A dilute three-dimensional Bose gas with a hard core and four repulsive steps

Spinless bosons fill space, with ħ = mass = 1 and a pair potential v(r) that is infinite for r < 0.2, 36 up to r = 0.3, 25 up to r = 0.7, 4 up to r = 0.8, 2.25 up to r = 1 and 0 beyond. We bound the ground-state energy per particle, e, in the thermodynamic limit, at the densities n = 0.0001, n = 10⁻⁷, n = 10⁻¹¹ and n = 10⁻¹⁸.

Bounds on e are rounded outwards (lower ones down, upper ones up), and the gaps between them come from the printed numbers. Each k² is rounded down.

Solve ∇²f = vf outwards, with sinh(κr)/r and cosh(κr)/r, κ = √v: κ = 6 gives f′/f = 7.839 at r = 0.3, κ = 5 gives f′/f = 3.642 at r = 0.7, κ = 2 gives f′/f = 2.392 at r = 0.8 and κ = 1.5 gives f′/f = 1.38928 at r = 1. Matching 1 − a/r gives the scattering length a = 1.38928/2.38928 = 0.58146. Energies marked * are in units of the dilute limit, 2πna.

Dyson's lemma. If −∇²f + vf = k²f has f > 0 and f′ ≥ 0 up to R, then integrating along rays in the other particles' Voronoi cells gives H ≥ k²X/2, where X counts the particles with a neighbour within R. The others form a packing, so their share is at most √2/(nR³) (Hales), and e ≥ k²(1 − share)/2.

From above, take such an f with f′(b) just above 0, scaled to 1 from b on. Its product over pairs has e = (n/2)∫g(v − ½∇²ln f) (Jackson–Feenberg). The bracket is nonnegative, and as f ≤ 1 the pair distribution obeys g ≤ f²/(1 − h)², with h = n∫(1 − f²). So e ≤ e₂/(1 − h)², where e₂ = (n/2)∫(f′² + vf²).

Quantity | n = 0.0001 | n = 10⁻⁷ | n = 10⁻¹¹ | n = 10⁻¹⁸
na³ | 0.0000197 | 1.97×10⁻⁸ | 1.97×10⁻¹² | 1.97×10⁻¹⁹
R | 30 | 310 | 7000 | 1.5×10⁶
k² | 0.0000669 | 5.87×10⁻⁸ | 5.08×10⁻¹² | 5.16×10⁻¹⁹
packed share | 0.52378 | 0.475 | 0.412 | 0.419
e* ≥ | 0.0436 | 0.0421 | 0.0408 | 0.0410
b | 10 | 100 | 2000 | 500000
h | 0.01507 | 0.00147 | 0.0000585 | 3.66×10⁻⁷
e₂* | 1.07416 | 1.0070 | 1.0003 | 1.0000
e* ≤ | 1.1073 | 1.0100 | 1.0005 | 1.0001

Cells (Lieb–Yngvason). In Neumann cells of side ℓ, keep a share η of the kinetic energy, with gap Δ = ηπ²/(2ℓ²), and turn the rest into UX, with U = (1 − η)k²/2. In the constant state |0⟩ of p particles, let q be the chance that a pair is within R, and q₀ ≤ 1 its value without walls. Then ⟨X⟩ ≥ x = p(q/q₀)(1 − (1 − q₀)^(p−1)), and counting pairs gives ⟨X²⟩/⟨X⟩ ≤ w = min(p, p(p − 1)q[2 + (p − 2)(4q₀ + (p − 3)q)]/x). Since X ≥ X|0⟩⟨0|X/⟨X⟩, the cell's energy Eₚ is at least the smaller root of E² − (Δ + Uw)E + ΔUx, and E₁ = 0. If Eₚ ≥ μp − c up to a p at which Eₚ ≥ μp, superadditivity extends that to all p, and e ≥ μ − c/(nℓ³). The tables show a few p, and their x, w and Eₚ* use unrounded inputs.

n = 0.0001: ℓ = 28, R = 11, k² = 0.00144 and η = 0.34 give Δ* = 5.86, U* = 1.30 and q = 0.1561. Take μ* = 0.3038.
p | 2 | 4 | 6
x | 0.3122 | 1.438 | 2.835
w | 2.000 | 4.000 | 6.000
Eₚ* | 0.2912 | 1.100 | 1.825
Eₚ* − μ*p | −0.3164 | −0.1152 | 0.0022
The worst of all p ≤ 6 is p = 2, so e* ≥ 0.3038 − 0.3164/2.1952, which certifies 0.159.

n = 10⁻⁷: ℓ = 340, R = 87, k² = 0.00000268 and η = 0.24 give Δ* = 28.0, U* = 2.79 and q = 0.05169. Take μ* = 0.6076.
p | 2 | 3 | 10 | 17
x | 0.1034 | 0.2992 | 3.539 | 8.612
w | 2.000 | 2.364 | 9.386 | 17.00
Eₚ* | 0.2421 | 0.6891 | 5.703 | 10.34
Eₚ* − μ*p | −0.9731 | −1.1337 | −0.373 | 0.0108
The worst of all p ≤ 17 is p = 3, so e* ≥ 0.6076 − 1.1337/3.9304, which certifies 0.319.

n = 10⁻¹¹: ℓ = 11000, R = 1400, k² = 6.36×10⁻¹⁰ and η = 0.13 give Δ* = 145, U* = 7.57 and q = 0.007452. Take μ* = 1.182.
p | 2 | 7 | 14 | 28 | 41
x | 0.01490 | 0.3063 | 1.288 | 5.044 | 10.37
w | 2.000 | 2.372 | 3.578 | 8.646 | 16.96
Eₚ* | 0.1023 | 2.091 | 8.655 | 30.84 | 51.28
Eₚ* − μ*p | −2.2617 | −6.183 | −7.893 | −2.256 | 2.818
The worst of all p ≤ 41 is p = 14, so e* ≥ 1.182 − 7.893/13.31, which certifies 0.588.

n = 10⁻¹⁸: ℓ = 4.5×10⁶, R = 190000, k² = 2.54×10⁻¹⁶ and η = 0.034 give Δ* = 2270, U* = 33.6 and q = 0.0003005. Take μ* = 1.735.
p | 2 | 45 | 91 | 234 | 376
x | 0.0006011 | 0.5910 | 2.427 | 15.80 | 39.97
w | 2.000 | 2.615 | 4.529 | 19.08 | 47.07
Eₚ* | 0.01960 | 19.26 | 78.96 | 499.5 | 1113
Eₚ* − μ*p | −3.4504 | −58.815 | −78.925 | 93.51 | 460.64
The worst of all p ≤ 376 is p = 91, so e* ≥ 1.735 − 78.925/91.125, which certifies 0.868.

Result | n = 0.0001 | n = 10⁻⁷ | n = 10⁻¹¹ | n = 10⁻¹⁸
e* ≥, cells reoptimized for Temple's Ux(Δ − Uw)/(Δ − Ux) | 0.135 | 0.283 | 0.572 | 0.867
best gap/upper bound | 86% | 68% | 41% | 13%